Quantum bond vibrations in an acyclic C₈H₁₀⁺ skeleton

In a Su–Schrieffer–Heeger model without Coulomb terms, 7 π electrons in all, each of spin ½, move on 8 carbon atoms, bonded along 1–2–3–4–5–6, 4–8, 5–7. The one-electron matrix h has −t on each of the 7 bonds, and each t is the coordinate of its own untruncated oscillator, with the potential (t − 1)²/κ and the quantum ω. In units of an unstrained bond's hopping, κ = 0.4 and ω = 0.1. Enclose the ground energy E, counted from the free oscillators' zero-point energy.

Bounds are rounded outwards (lower ones down, upper ones up), and both terms of a bond's energy are rounded so as to lower it. The tables' gaps come from the printed numbers.

At t = 1, det(x + h) = x²(x² − 2)(x⁴ − 5x² + 3). The occupied Hückel levels are −2.074, −1.414, −0.835, 0, the last singly, which before rounding give −8.647. A Lewis structure that doubles 2–3, 4–8, 5–7, at t = 1.4, gives E ≤ −3·2.4 = −7.2.

At any geometry the electrons' energy is at least −tr|X| − μ, with X = h − μ, and tr|X| ≤ tr(A + XA⁻¹X)/2 for every matrix A > 0. That is quadratic in the t's, so H lies above a set of softened harmonic oscillators. For μ = 0 and a diagonal A, each atom adds −A/2. A bond gains −ct², with c the mean of 1/A on its two atoms, and its ground energy is −c/(1 − κc) + (ω/2)(√(1 − κc) − 1).
A = 1.7, as in McClelland's bound, gives E ≥ −8·0.85 − 7(0.7693 + 0.0063) = −12.2292. Better, take A = 1.3 on the four atoms with one bond, 1.8 on the two atoms with two bonds and 2.2 on the two atoms with three bonds:
one bond of type 1–2: c = 155/234, 1 − κc = 86/117, energy −0.9012 − 0.0072
three bonds of type 1–3: c = 175/286, 1 − κc = 108/143, energy −0.8102 − 0.0066
one bond of type 2–2: c = 5/9, 1 − κc = 7/9, energy −0.7143 − 0.006
one bond of type 2–3: c = 50/99, 1 − κc = 79/99, energy −0.633 − 0.0054
one bond of type 3–3: c = 5/11, 1 − κc = 9/11, energy −0.5556 − 0.0048
So E ≥ −(4·1.3 + 2·1.8 + 2·2.2)/2 − 1·0.9084 − 3·0.8168 − 1·0.7203 − 1·0.6384 − 1·0.5604 = −11.8779.

From above, relaxing the bonds to t = 1 + κp, with p the bond order, moves the levels to −2.53, −1.80, −1.12, 0, at an elastic cost of 1.133. From the unrounded levels, that determinant gives E ≤ −9.773, and mixing in states with one phonon and one electron–hole pair gives E ≤ −9.791 (20 ms). The tables give upper minus lower bound relative to the upper bound's gain over Hückel, here 1.144. The choice A = |X|, with μ at the Fermi level, makes the inequality exact at one geometry, but here μ lies on the half-filled level, so |X| is singular. The first two rows are worked above, and the last bound is a separate certificate with a full matrix A.
A | E ≥ | gap
a number | −12.2292 | 213%
by number of bonds | −11.8779 | 182%
optimized (10 ms) | −10.063 | 24%

The optimized A leaves frequencies of 0.23, 0.41, 0.45, 0.85, 0.87, 0.88, 0.91 times ω. Against the determinant it loses 0.290, 58% of that in the potential's minimum and 42% in zero-point energy, while the phonon admixture gains 0.018. Uncertified:
bonds | relaxed t | mean t in the lower bound
1–2 | 1.32 | 1.32
2–3 | 1.23 | 1.23
3–4 | 1.21 | 1.21
4–5 | 1.12 | 1.12
4–8 | 1.31 | 1.31
5–6, 5–7 | 1.27 | 1.27

one change | range of relaxed t | E ≥, optimized A | E ≤ | gap
ω = 0.03 | as above | −9.969 | −9.779 | 17%
ω = 0.3 | as above | −10.267 | −9.820 | 38%
ω = 0.5 | as above | −10.435 | −9.844 | 49%
ω = 1 | as above | −10.793 | −9.891 | 73%
κ = 0.1 | 1.03 to 1.08 | −9.043 | −8.932 | 39%
κ = 0.2 | 1.06 to 1.16 | −9.387 | −9.218 | 30%
κ = 0.3 | 1.09 to 1.24 | −9.726 | −9.504 | 26%
κ = 1.2 | 1.30 to 1.99 | −12.794 | −12.095 | 20%
κ = 1.5 | 1.35 to 2.24 | −13.843 | −12.965 | 20%